Order of two Bloch levels at M in a hexagonal lattice with space group P6₃cm

A particle in the infinite continuum has H = −∇² + V, with

V = 0.6 C₁ − 0.4 C₂
C₁ = [cos x + cos y + cos(x − y)] sin 2z
C₂ = [sin(2x − y) − sin(x − 2y) − sin(x + y)] sin z

The coordinates are the phases bᵢ·r of the cell's reciprocal basis, so ∇² = ∂x² + ∂x∂y + ∂y² + 0.25∂z², with energies in units of ħ²b₁²/2m. Reciprocal vectors G = (h, j, l) have integer entries, and |G|² = h² + hj + j² + 0.25l².

At Bloch vector k = (1/2, 0, 0), sector A is even under (x, y, z) → (x, x − y, z + π), and odd under (−x, −x + y, z). Sector B is even under (−x, −x + y, z) and (−x, −y, z + π). Bound their lowest levels, E_A and E_B, and Δ = E_B − E_A.

Bounds are rounded outwards (lower ones down, upper ones up), and each term in a sum's upper bound is rounded up. Percentages, and bounds on Δ for this V, come from the printed numbers.

Term by term V ≥ −(0.6×3 + 0.4×3) = −3, and subdividing the cell proves V ≥ v = −1.81.

Sector A has symmetrized waves of kinetic energy 0.25, 1.25, 1.25, …, of which seven are needed.

function | kinetic energy t | mean square
f₁ = sin(x/2) | 0.25 | 1/2
f₂ = sin(x/2) sin 2z | 1.25 | 1/4
f₃ = cos(3x/2 − y) sin z − cos(x/2 + y) sin z | 2 | 1/2
f₄ = sin(3x/2 − y) sin 2z + sin(x/2 + y) sin 2z | 2.75 | 1/2
f₅ = sin(3x/2) sin 2z | 3.25 | 1/4
f₆ = cos(3x/2 − 2y) sin z − cos(x/2 − 2y) sin z | 3.5 | 1/2
f₇ = cos(5x/2 − y) sin z − cos(3x/2 + y) sin z | 5 | 1/2

C₁f₁ = −(1/2) f₂ + (1/2) f₄ + (1/2) f₅
C₂f₁ = (1/2) f₃ + (1/2) f₆ − (1/2) f₇
Vf₁ = −0.3 f₂ − 0.2 f₃ + 0.3 f₄ + 0.3 f₅ − 0.2 f₆ + 0.2 f₇

So f₁ has energy θ = 0.25, and squared couplings (after normalization) w₂ = 0.3²/2 = 0.045, w₃ = 0.2² = 0.04, w₄ = 0.3² = 0.09, w₅ = 0.3²/2 = 0.045, w₆ = 0.2² = 0.04 and w₇ = 0.2² = 0.04. W = V − v is nonnegative with mean 1.81 in f₁, so Cauchy–Schwarz gives W ≥ |Wf₁⟩⟨Wf₁|/⟨f₁, Wf₁⟩ (Aronszajn). This rank-one term lifts the lowest level of −∇² + v from −1.56 to at least E, for any E between that and the next level, −0.56, at which Σ w/(t + v − E) ≤ 1.81²/(E + 1.56) − 1.81. At E = −0.6 the left side is 0.045/0.04 + 0.04/0.79 + 0.09/1.54 + 0.045/2.04 + 0.04/2.29 + 0.04/3.79 ≤ 1.125 + 0.051 + 0.059 + 0.023 + 0.018 + 0.011 = 1.287 and the right is at least 1.602, so E_A ≥ −0.6. V averages 0 in f₂, so f₁ + u f₂ has energy (0.25 − 0.3 u + 0.625 u²)/(1 + 0.5 u²), and u = 0.29 gives E_A ≤ 0.21.

Sector B starts at t = 0.25, 0.75, 1, …, of which eight are needed.

function | t | mean square
g₁ = cos(x/2) | 0.25 | 1/2
g₂ = cos(x/2) sin 2z | 1.25 | 1/4
g₃ = cos(x/2 − y) sin 2z | 1.75 | 1/4
g₄ = sin(3x/2 − y) sin z − sin(x/2 + y) sin z | 2 | 1/2
g₅ = cos(3x/2 − y) sin 2z + cos(x/2 + y) sin 2z | 2.75 | 1/2
g₆ = cos(3x/2) sin 2z | 3.25 | 1/4
g₇ = sin(3x/2 − 2y) sin z + sin(x/2 − 2y) sin z | 3.5 | 1/2
g₈ = sin(5x/2 − y) sin z − sin(3x/2 + y) sin z | 5 | 1/2

C₁g₁ = (1/2) g₂ + g₃ + (1/2) g₅ + (1/2) g₆
C₂g₁ = (1/2) g₄ − (1/2) g₇ + (1/2) g₈
Vg₁ = 0.3 g₂ + 0.6 g₃ − 0.2 g₄ + 0.3 g₅ + 0.3 g₆ + 0.2 g₇ − 0.2 g₈

Here θ = 0.25, and w₂ = 0.3²/2 = 0.045, w₃ = 0.6²/2 = 0.18, w₄ = 0.2² = 0.04, w₅ = 0.3² = 0.09, w₆ = 0.3²/2 = 0.045, w₇ = 0.2² = 0.04 and w₈ = 0.2² = 0.04. Now W has mean 1.81, and E = −1.07 lies between −1.56 and −1.06. The sum is 0.045/0.51 + 0.18/1.01 + 0.04/1.26 + 0.09/2.01 + 0.045/2.51 + 0.04/2.76 + 0.04/4.26 ≤ 0.089 + 0.179 + 0.032 + 0.045 + 0.018 + 0.015 + 0.010 = 0.388, against 1.81²/0.49 − 1.81 ≥ 4.875, so E_B ≥ −1.07. V averages 0 in g₃, so g₁ + u g₃ has energy (0.25 + 0.6 u + 0.875 u²)/(1 + 0.5 u²), and u = −0.37 gives E_B ≤ 0.14.

So far −1.28 ≤ Δ ≤ 0.74, which leaves the order open. Now let P project on a sector's n functions of least kinetic energy, listed above or not. Ritz's upper bound ignores the rest. Schur's lower bound keeps the couplings to them, but lowers V to −1.81 among them. Aronszajn's lowers W = V + 1.81 ≥ 0 to WP(PWP)⁻¹PW, and also bounds the second level, which Temple's inequality needs.

sector | n | Ritz (upper) | Schur | Aronszajn | Temple | (upper − best lower)/splitting | time
A | 1 | 0.25 | −0.63 | −0.60 | no bound | 588% | 4 ms
A | 3 | 0.21 | −0.16 | −0.11 | no bound | 221% | 5 ms
A | 7 | 0.19 | 0.02 | 0.04 | −0.11 | 104% | 5 ms
A | 16 | 0.128 | 0.109 | 0.110 | 0.063 | 12% | 7 ms
A | 37 | 0.1173 | 0.1159 | 0.1160 | 0.1083 | 0.90% | 12 ms
A | 83 | 0.116351 | 0.116258 | 0.116259 | 0.115305 | 0.064% | 28 ms
A | 184 | 0.11627278 | 0.11627239 | 0.11627239 | 0.11626491 | 0.00027% | 0.1 s
B | 1 | 0.25 | −1.07 | −1.07 | no bound | 913% | 5 ms
B | 4 | 0.25 | −0.78 | −0.63 | no bound | 609% | 5 ms
B | 9 | 0.08 | −0.20 | −0.15 | −4.93 | 159% | 6 ms
B | 21 | −0.005 | −0.041 | −0.038 | −0.273 | 23% | 7 ms
B | 47 | −0.0257 | −0.0290 | −0.0289 | −0.0682 | 2.2% | 15 ms
B | 105 | −0.02813 | −0.02827 | −0.02827 | −0.03101 | 0.097% | 38 ms
B | 234 | −0.02824504 | −0.02824533 | −0.02824533 | −0.02825729 | 0.00020% | 0.2 s

Hence −0.14451811 ≤ Δ ≤ −0.14451743, and B is lower. Among all the levels at this k (uncertified), E_A is band 3 and E_B is band 1.

First-order perturbation theory gives Δ = 0, missing the splitting. Second order gives 0.25 − 0.045/1 − 0.04/1.75 − 0.09/2.5 − 0.045/3 − 0.04/3.25 − 0.04/4.75 ≈ 0.1104 for A, which is provably too low, by about 4.1% of |Δ|. For B it gives 0.25 − 0.045/1 − 0.18/1.5 − 0.04/1.75 − 0.09/2.5 − 0.045/3 − 0.04/3.25 − 0.04/4.75 ≈ −0.0096, which is provably too high, by about 13% of |Δ|.

With λV in place of V, the two unrounded second-order sums predict Δ ≈ −0.12 λ².

λ | predicted | certified Δ
−1 | −0.120 | [−0.145, −0.144]
0.25 | −0.00750 | [−0.00763, −0.00762]
0.5 | −0.0300 | [−0.0320, −0.0319]
1 | −0.120 | [−0.145, −0.144]
2 | −0.480 | [−0.600, −0.599]
4 | −1.92 | [−1.71, −1.70]